Is there a bond in the 4fπ state of an electron and the charges 1.2 and 0.8?

An electron in ℝ³ has H = −½Δ − 1.2/r_A − 0.8/r_B in atomic units, with A and B fixed R apart. In ξ = (r_A+r_B)/R and η = (r_B−r_A)/R, the level that becomes 4f in the united atom, 4fπ, has axial angular momentum m = 1, no node in ξ and 2 nodes in η. With its energy E(R), does W = E + 0.96/R have a well, or dip under its limit at infinite R?

Bounds are rounded outwards (lower ones down, upper ones up), with the well's depth rounded down and distances after "good to" up. The percentage comes from the printed numbers.

2pπ, 3dπ and 4fπ never cross, so at large R they end at −9/50 (n = 2 on A), −2/25 (n = 2 on B) and −2/25 (n = 3 on A) (in a tie B's state is lower, as it feels the larger neighbour), 4fπ with parabolic numbers n₁ = 0, n₂ = 1. There W ≈ −2/25 + 4/(25R) − 3/R² + 5/R³ (uncertified), which repels at long range through the charges 0.8 and 0.2 of the fragments.

With E = −2p²/R², 2r_Ar_B(H−E) is the sum of X = −∂(ξ²−1)∂ + 1/(ξ²−1) + p²(ξ²−1) − 2Rξ on ξ > 1 and Y = −∂(1−η²)∂ + 1/(1−η²) + p²(1−η²) − 0.4Rη on |η| < 1. X's lowest eigenvalue α and Y's third β grow with p and cancel at the level, so 4fπ lies above a trial energy exactly when α + β > 0 there. On Laguerre and Legendre series, X and Y are diagonal plus a sum of squares. Dropping the squares beyond a cut gives exact floors under α and β, and zeroing the coefficients beyond it gives ceilings.
An uncertified scan of the curve suggests three distances, and their energies the trial value W = −0.0786, where p² = 0.48R + 0.0393R²:
R = 20, p² ≈ 25.320: α ≥ −26.46 and β ≥ 26.48, so α + β ≥ 0.02.
R = 25, p² ≈ 36.563: α ≤ −32.68 and β ≤ 32.67, so α + β ≤ −0.01.
R = 30, p² ≈ 49.770: α ≥ −38.9 and β ≥ 39.0, so α + β ≥ 0.1.
So W is under −0.0786 at 25 but above it at 20 and 30, and has a minimum between. Shorter cuts at N Laguerre and L Legendre terms show how many that takes:
N | L | W(20) ≥ | W(25) ≤ | W(30) ≥ | well? | time
2 | 4 | −0.12045 | −0.06610 | −0.24221 | undecided | 10 ms
2 | 6 | −0.08924 | −0.07655 | −0.09874 | undecided | 20 ms
2 | 8 | −0.07898 | −0.07854 | −0.08237 | undecided | 10 ms
2 | 10 | −0.07877 | −0.07863 | −0.07842 | undecided | 20 ms
3 | 12 | −0.07848 | −0.07865 | −0.07815 | yes | 20 ms

Closer triples narrow it. W(22) is at least 0.00010 under W(21) and 3.7×10⁻⁶ under W(23). W(22.4) is at least 2.4×10⁻⁶ under W(22.2) and 1.0×10⁻⁶ under W(22.6). W(22.44) is at least 1.0×10⁻⁸ under W(22.42) and 2.3×10⁻⁸ under W(22.46). So a minimum lies within 0.02 of 22.44, where W ≤ −0.078843.

Here are more enclosures along 4fπ. The kinetic energy T, and W's slope, which the virial theorem gives as −(W+T)/R from unrounded values, are uncertified.
R | E | W + 2/25 | T | slope
13 | [−0.1392, −0.1391] | [0.0146, 0.0148] | 0.124 | −0.0045
18 | [−0.13057, −0.13056] | [0.00276, 0.00278] | 0.0941 | −0.00094
22 | [−0.12248, −0.12247] | [0.00115, 0.00117] | 0.0797 | −4.1×10⁻⁵
28 | [−0.11261, −0.11260] | [0.00167, 0.00169] | 0.0755 | 0.00010
36 | [−0.10457, −0.10456] | [0.00209, 0.00211] | 0.0774 | 1.5×10⁻⁵
39.3 | [−0.10231, −0.10230] | [0.00211, 0.00213] | 0.0779 | −1×10⁻⁷
56 | [−0.09524, −0.09523] | [0.00190, 0.00192] | 0.0790 | −1.7×10⁻⁵

To cover the gaps between these points, note that the product RE falls as R grows, with slope −T. So a floor under E at R keeps W ≥ −0.0797 inwards as far as (RE + 0.96)/(−0.0797):
E(39.3) ≥ −0.1024 gives RW ≥ −3.06432, good to 38.45.
E(38.45) ≥ −0.1029 gives RW ≥ −2.996505, good to 37.6.
E(37.6) ≥ −0.1035 gives RW ≥ −2.9316, good to 36.79.
E(36.79) ≥ −0.104 gives RW ≥ −2.86616, good to 35.97.
E(35.97) ≥ −0.1046 gives RW ≥ −2.802462, good to 35.17.
E(35.17) ≥ −0.1053 gives RW ≥ −2.743401, good to 34.43.
E(34.43) ≥ −0.1059 gives RW ≥ −2.686137, good to 33.71.
E(33.71) ≥ −0.1065 gives RW ≥ −2.630115, good to 33.01.
E(33.01) ≥ −0.1071 gives RW ≥ −2.575371, good to 32.32.
E(32.32) ≥ −0.1078 gives RW ≥ −2.524096, good to 31.67.
In all, 58 steps reach 0, the shortest 0.23 long at R = 22.4. W ≥ −0.079 takes 149 steps (1.9 s). W ≥ −0.07887 takes 354 steps (2.9 s).

So the least W for R ≤ 39.3 is in [−0.07887, −0.078843], a gap of 2.8% of the depth 0.000964 that comes next. Leaving the well outwards costs at least 0.000964 hartree, as W(39.3) ≥ −0.077879. Its bottom is at least 0.0011 above −2/25, so this well is only metastable.